Onsager's bound for 72 ions in an anisotropic harmonic trap

72 classical point ions move in three dimensions, each of charge q = 1. A pair at distance r has the energy qq′/r, and the trap gives each particle (x² + 4y² + 4z²)/2. Enclose the lowest energy E₀.

Bounds are rounded outwards (lower ones down, upper ones up), and the balanced spring constants down. Gaps come from the printed bounds.

Onsager's idea is to smear each charge over a ball of radius a. By Newton's theorem that can only lower the repulsions, and it adds the self-energy 3q²/(5a). The result is a charged fluid, whose energy is convex in its density, so it can't lie below the fluid's equilibrium.

The fluid. A uniform ellipsoid with charge Q = 72 cancels the trap if its semi-axes have the product 3Q/9 = 24 and its depolarizing factors are 1/9, 4/9 and 4/9. The semi-axes X, Y, Z = 5.92891, 2.01196, 2.01196 balance spring constants of 0.99999, 3.99997, 3.99997, just below the true ones, which keeps the bound valid. Its energy is 0.9Q² R_F(X², Y², Z²) = 4665.6 × 0.3126645 ≈ 1458.7675, with Carlson's elliptic integral.

Smearing also raises a particle's trap energy by (9/10)qa². The two costs are least at a³ = (1/3)q, when the ball has the fluid's density, and then total 0.9q²/a. So a = 0.6934, and with the unrounded a each particle costs 1.298025. Subtracting 93.4578 gives E₀ ≥ 1365.30.

The best of 300 numerical descents gives 1365.30 ≤ E₀ ≤ 1367.01. Smearing adds 6.923 to each of its second moments Σqx², which the table compares with the fluid's.
axis | fluid's edge | farthest particle | fluid's moment | crystal's | smeared crystal's
x | 5.93 | 5.35 | 506.2 | 498.7 | 505.6
y | 2.01 | 1.51 | 58.29 | 51.65 | 58.57
z | 2.01 | 1.55 | 58.29 | 51.50 | 58.42

Overlapping balls account for 15.7% of the gap (uncertified, from unrounded values): 254 pairs within 1.39, the closest at 1.05. The rest is the smeared crystal's energy above the fluid's. Relative to the correlation energy, 91.76, by which the crystal undercuts the 1458.7675 of the fluid, the gap is 1.9%. Other shapes, each at its best size, do no better:
smearing | lower bound | gap
hollow spheres | 1360.64 | 6.9%
Gaussian clouds | 1362.13 | 5.3%

By the virial theorem the trap holds a third of E₀, so in any ground state its energy is between 455.10 and 455.67.